Stability against breakup of charges (+2, +1, −1, −1) of masses (1, 1, 1, 1)

Four point charges move in continuous three-dimensional space, with H = Σ pᵢ²/2mᵢ + Σᵢ<ⱼ qᵢqⱼ/rᵢⱼ and ħ = 1. Particles 1 to 4 have charges +2, +1, −1, −1 and masses 1, 1, 1, 1. E is the bottom of the spectrum, at zero total momentum, with identical particles symmetric in space. Labels such as 13 name groups of particles. Is there a bound state, and by how much?

All bounds are rounded outwards (lower ones down, upper ones up). Percentages come from the printed numbers and, except the first trial function's, are rounded down.

By the HVZ theorem the continuum starts at the lowest breakup into two fragments. A trial energy proves binding only against lower bounds on those. A fragment with no attraction counts as 0, and a pair with attraction −g/r and ν = 1/mᵢ + 1/mⱼ has −g²/(2ν). Triples are bounded below by a verified local energy (Barta) or by their pairs. Upper bounds come from Gaussians or from their own breakups. Rounded outwards:
13, 14: g = 2, ν = 2, energy −1
23, 24: g = 1, ν = 2, energy −0.25
123, 124: [−1.001360, −1.000000], not shown to be below its pair 13
134: [−1.477510, −1.470985], at least 47% below its pair 13
234: [−0.263795, −0.262004], at least 4.8% below its pair 23

The breakups, up to symmetry, are:
fragments | their charges | energy
134 + 2 | 0, +1 | [−1.477510, −1.470985]
13 + 24 | +1, 0 | −1.25
123 + 4 | +2, −1 | [−1.001360, −1.000000]
234 + 1 | −1, +2 | [−0.263795, −0.262004]
12 + 34 | +3, −2 | 0
The lowest is 134 + 2.

A first trial function is exp(−Σ aᵢⱼrᵢⱼ²), with a₁₃ = a₁₄ = 0.19, a₂₃ = a₂₄ = 4.8×10⁻⁴ and the rest zero. Its kinetic energy is (3/2)Σaν ≈ (3/2)(2 × 0.19 × 2 + 2 × 4.8×10⁻⁴ × 2) ≈ 1.143. Each ⟨1/r⟩ is √(8/(πΩ)), where Ω is the pair's resistance in a network of conductances aᵢⱼ: Ω₁₂ = 1044, Ω₁₃ = Ω₁₄ = 5.257, Ω₂₃ = Ω₂₄ = 1044, Ω₃₄ = 10.50. The potential energy is 2 × 0.04939 − 4 × 0.6960 − 2 × 0.04939 + 0.4925 ≈ −2.292. The total, about −1.149, is 22% short of −1.477510.

Sums of such Gaussians, symmetrized and with every aᵢⱼ locally optimized as a random search adds terms, under a growing cap on their widths, give in ball arithmetic the upper bounds U. Margins are relative, and rounded down.
Gaussians | U | margin below −1.477510 | below −1.470985 (no proof) | seconds
1 | −1.2992 | −12.1% | −11.7% | 0.07
3 | −1.4507 | −1.82% | −1.38% | 0.2
8 | −1.4685 | −0.610% | −0.169% | 0.6
20 | −1.470637 | −0.466% | −0.0237% | 1.2
60 | −1.470784 | −0.456% | −0.0137% | 2.6
200 | −1.470957 | −0.444% | −0.00191% | 12

The best U stays 2.8×10⁻⁵ above the fragments' upper bound, with ⟨r₂₃⟩ = 230 in the last trial state. So no binding is found, though these bounds don't exclude it. A separate splitting of H into triples gives E ≥ −1.5166, so the binding energy is at most 0.0457.